Ising model on the trillium lattice, with J₁, J₂ and J₄

The infinite trillium lattice has sites (2,1,−1), (0,0,0), (−1,2,1), (1,−1,2), repeated with periods (4,0,0), (0,4,0) and (0,0,4), with metric R² = x² + y² + z². Each site has a spin σ = ±1, and H = Σ J σᵢσⱼ, counting each pair once, with couplings labelled by symmetry class.

class | R² | example | pairs per site
1 | 6 | (2,1,−1) to (0,0,0) | 3
2 | 14 | (0,0,0) to (3,2,1) | 6
4 | 22 | (0,0,0) to (−3,3,2) | 3

Bound the ground-state energy per site, E₀, for (J₁, J₂, J₄) = (2, −1, 1), (3, −1, −1), (−3, 2, 2), (3, 1, 3) and (6, 1, −3).

With spatial averages C = ⟨σᵢσⱼ⟩, the energy per site is E = 3J₁C₁ + 6J₂C₂ + 3J₄C₄. An inequality that holds in every state of a small cluster can be averaged over all the cluster's symmetry images. That makes it a linear constraint on these moments in any configuration, periodic or not. Below, a, b, c, … are the values on a cluster's sites, in order, and brackets give the classes of their pairs. Each step adds a constraint that the last optimum violates, and minimizes E again. The steps were picked from a wider search, with the final certificate known.

For (2, −1, 1), E = 6C₁ − 6C₂ + 3C₄. Term by term, E ≥ −15 at the moments (C₁, C₂, C₄) = (−1, 1, −1).
On the triangle a (0,0,0), b (3,2,1), c (1,3,2) [bc in class 1; ab, ac in 2], ⟨(b+c−a)²⟩ = 3 + 2C₁ − 4C₂ ≥ 1, as the sum is odd, so L₁ = 1 + C₁ − 2C₂ ≥ 0. It was −2 at the last optimum; now linear programming gives E ≥ −9 at (−1, 0, −1).
On the triangle a (2,1,−1), b (0,0,0), c (−1,−2,1) [ab, bc in 1; ac in 4], (a+b+c)² ≥ 1 gives L₂ = 1 + 2C₁ + C₄ ≥ 0. It was −2; now E ≥ −6 at (0, 1/2, −1).
On (1,−1,−2), (0,0,0), (3,2,1) [ab in 1; bc in 2; ac in 4], (a−b+c)² ≥ 1 gives L₃ = 1 − C₁ − C₂ + C₄ ≥ 0. It was −1/2; now E ≥ −39/7 at (−1/7, 3/7, −5/7).
On the tetrahedron a (0,0,0), b (1,3,2), c (4,0,0), d (2,−3,3) [ab in 2; bc, cd, da in 4], one of a = b, b ≠ c, c ≠ d, d ≠ a must fail. Their failure rates obey (1 − C₂)/2 + 3(1 + C₄)/2 ≥ 1, or L₄ = 2 − C₂ + 3C₄ ≥ 0. It was −4/7; now E ≥ −69/13 at (−3/13, 5/13, −7/13).
On a (1,3,−2), b (0,0,0), c (4,0,0), d (3,2,1), e (1,3,2) [cd, de in 1; ab, ad, bd, be in 2; ae, bc in a further class 3, with R² = 16; ac, ce in 4], ⟨(a−b+c+d+e)²⟩ = 5 + 4C₁ − 4C₂ + 4C₄ ≥ 1, so L₅ = 1 + C₁ − C₂ + C₄ ≥ 0. It was −2/13; now E ≥ −5 at (−1/3, 1/3, −1/3).
The certificate is E + 5 = 2L₁ + L₂ + 2L₅, in which no term is negative. From above, a search of periodic cells suggests σ = −1 only where 2x + y + z ≡ 0, 1, 3 mod 8 (8-site cell). Per cell 16 of 24, 16 of 48 and 16 of 24 pairs are antiparallel, which matches the optimum, so E₀ = −5.
Relative to the ordering energy (a uniformly random configuration’s energy minus this one’s), 5, the gap went 200%, 80%, 20%, 11%, 6.2%, 0, and dropping one constraint reopens it to 80% (L₁), 20% (L₂) or 6.2% (L₅). For general couplings the multipliers are J₁ − 2J₂ − 2J₄ on L₁, 2J₁ + 2J₂ − J₄ on L₂ and 4J₄ − 2J₁ − 2J₂ on L₅. Varying J₄ alone, the proof holds for 1/2 ≤ J₄ ≤ 2.

For (3, −1, −1), E = 9C₁ − 6C₂ − 3C₄. With L₁ to L₅, E ≥ −12 at (−1, 0, 1).
On the sites of L₃, (a+b−c)² ≥ 1 gives L₆ = 1 + C₁ − C₂ − C₄ ≥ 0. It was −1; now E ≥ −36/5 at (−3/5, 1/5, 1/5).
On (−2,1,−1), (0,0,0), (−1,2,1) [all pairs in class 1], (a+b+c)² ≥ 1 gives L₇ = 1 + 3C₁ ≥ 0. It was −4/5; now E ≥ −6 at (−1/3, 1/3, 1/3).
On a (2,1,−1), b (0,0,0), c (4,0,0), d (1,3,2), e (2,1,3) [ab, ac, de in 1; ad, bd, be, ce in 2; ae, bc in 3; cd in 4], ⟨(a+b+c−d−e)²⟩ = 5 + 6C₁ − 8C₂ − 2C₄ ≥ 1, so L₈ = 2 + 3C₁ − 4C₂ − C₄ ≥ 0. It was −2/3; now E ≥ −16/3 at (−1/3, 1/9, 5/9).
The certificate is E + 16/3 = 2L₆ + (4/3)L₇ + L₈. Take σ = −1 only where z ≡ 0 mod 3 (12-site cell). Per cell 24 of 36, 32 of 72 and 8 of 36 pairs are antiparallel, which matches the optimum, so E₀ = −16/3.
Relative to the ordering energy, 16/3, the gap went 125%, 35%, 13%, 0, and dropping one constraint reopens it to 13% (L₆), 29% (L₇) or 13% (L₈). As C₂ = 1/9 + (1/3)L₆ + (2/9)L₇ − (1/3)L₈, any configuration within ε of E₀ has 1/9 − (1/3)ε ≤ C₂ ≤ 1/9 + (1/6)ε.

For (−3, 2, 2), E = −9C₁ + 12C₂ + 6C₄. With L₁ to L₈, E ≥ −27 at (1, −1, −1).
On the sites of L₂, (a−b+c)² ≥ 1 gives L₉ = 1 − 2C₁ + C₄ ≥ 0. It was −2; now E ≥ −18 at (0, −1, −1).
On (1,3,−2), (0,0,0), (3,2,1) [all pairs in class 2], (a+b+c)² ≥ 1 gives L₁₀ = 1 + 3C₂ ≥ 0. It was −2; now E ≥ −29/3 at (1/9, −1/3, −7/9).
The certificate is E + 29/3 = (1/2)L₄ + (9/2)L₉ + (25/6)L₁₀. Take σ = −1 only where z ≡ 0, 1, 2 mod 6 (12-site cell). Per cell 16 of 36, 48 of 72 and 32 of 36 pairs are antiparallel, which matches the optimum, so E₀ = −29/3.
Relative to the ordering energy, 29/3, the gap went 179%, 86%, 0, and dropping one constraint reopens it to 3.4% (L₄), 55% (L₉) or 86% (L₁₀). For general couplings the multipliers are (J₁ + 2J₄)/2 on L₄, −3J₁/2 on L₉ and (J₁ + 12J₂ + 2J₄)/6 on L₁₀. Varying J₄ alone, the proof holds for J₄ ≥ 3/2.

For (3, 1, 3), E = 9C₁ + 6C₂ + 9C₄. With L₁ to L₁₀, E ≥ −10 at (−1/9, −1/3, −7/9).
On the sites of L₃, (a+b+c)² ≥ 1 gives L₁₁ = 1 + C₁ + C₂ + C₄ ≥ 0. It was −2/9; now E ≥ −60/7 at (−1/7, −1/7, −5/7).
On a (−2,1,−1), b (0,0,0), c (4,0,0), d (−1,−2,1), e (1,−1,2), f (1,3,2), g (2,−3,3), add these lines, whose means follow the arrows:
  ab + bd + be + de + eg → 5C₁
  ad + dg → 2C₂
  ae + af + bg + cf + cg → 5C₄
Over 2⁷ states the least sum is −4, so L₁₂ = 4 + 5C₁ + 2C₂ + 5C₄ ≥ 0. It was −4/7; now E ≥ −8 at (−1/3, −1/3, −1/3).
The certificate is E + 8 = (4/5)L₁₀ + (9/5)L₁₂. Take σ = −1 only where y ≡ 0 mod 2 (4-site cell). Per cell 8 of 12, 16 of 24 and 8 of 12 pairs are antiparallel, which matches the optimum, so E₀ = −8.
Relative to the ordering energy, 8, the gap went 25%, 7.1%, 0, and dropping one constraint reopens it to 7.1% (L₁₂). Dropping just L₁₀ costs nothing. For general couplings the multipliers are 3J₁ − 3J₄ on L₂, (2J₁ + 10J₂ − 4J₄)/5 on L₁₀ and (6J₄ − 3J₁)/5 on L₁₂. Varying J₂ alone, the proof holds for J₂ ≥ 3/5.

For (6, 1, −3), E = 18C₁ + 6C₂ − 9C₄. With L₁ to L₁₂, E ≥ −17 at (−1/3, −1/3, 1).
On the sites of L₄, one of a ≠ b, b = c, c = d, d = a must fail. Their failure rates obey (1 + C₂)/2 + 3(1 − C₄)/2 ≥ 1, or L₁₃ = 2 + C₂ − 3C₄ ≥ 0. It was −4/3; now E ≥ −13 at (−1/3, −1/3, 5/9).
On a (1,3,−2), b (2,1,−1), c (0,0,0), d (4,0,0), e (1,3,2) [ab, bc, bd in 1; ac, be, ce in 2; ae, cd in 3; ad, de in 4], ⟨(a+b+c−d+e)²⟩ = 5 + 2C₁ + 6C₂ − 4C₄ ≥ 1, so L₁₄ = 2 + C₁ + 3C₂ − 2C₄ ≥ 0. It was −4/9; now E ≥ −87/7 at (−1/3, −1/7, 13/21).
On a (3,2,−3), b (1,−1,−2), c (1,3,−2), d (2,1,−1), e (0,0,0), f (4,0,0), g (0,4,0), k (−1,2,1), l (3,2,1), m (1,3,2), add:
  ac + be + cd + de + dl + fl + gk + gm + km → 9C₁
  ck + dg + dk + dm + em + gl → 6C₂
  −(ae + ag + bk + bl + cf + fm) → −6C₄
  cm + eg + kl − (al + bc + ef) → 0, in class 3
Over 2¹⁰ states the least sum is −7, so L₁₅ = 7 + 9C₁ + 6C₂ − 6C₄ ≥ 0. It was −4/7; now E ≥ −12 at (−1/3, 0, 2/3).
The certificate is E + 12 = (15/4)L₇ + (3/2)L₁₃ + (3/4)L₁₅. Take σ = −1 only where y − z ≡ 0, 1, 5, 6, 10, 12 mod 16 (16-site cell). Per cell 32 of 48, 48 of 96 and 8 of 48 pairs are antiparallel, which matches the optimum, so E₀ = −12.
Relative to the ordering energy, 12, the gap went 42%, 8.3%, 3.6%, 0, and dropping one constraint reopens it to 10% (L₇) or 3.6% (L₁₅). Dropping just L₁₃ costs nothing. The simpler choice of σ = −1 only where z ≡ 0 mod 3 (12-site cell) has moments (−1/3, 1/9, 5/9), so the certificate's nonzero terms are L₁₃ = 4/9 and L₁₅ = 4/3, and it lies (3/2)·(4/9) + (3/4)·(4/3) = 5/3 above the lower bound.

The searches whose results were kept took 2 s.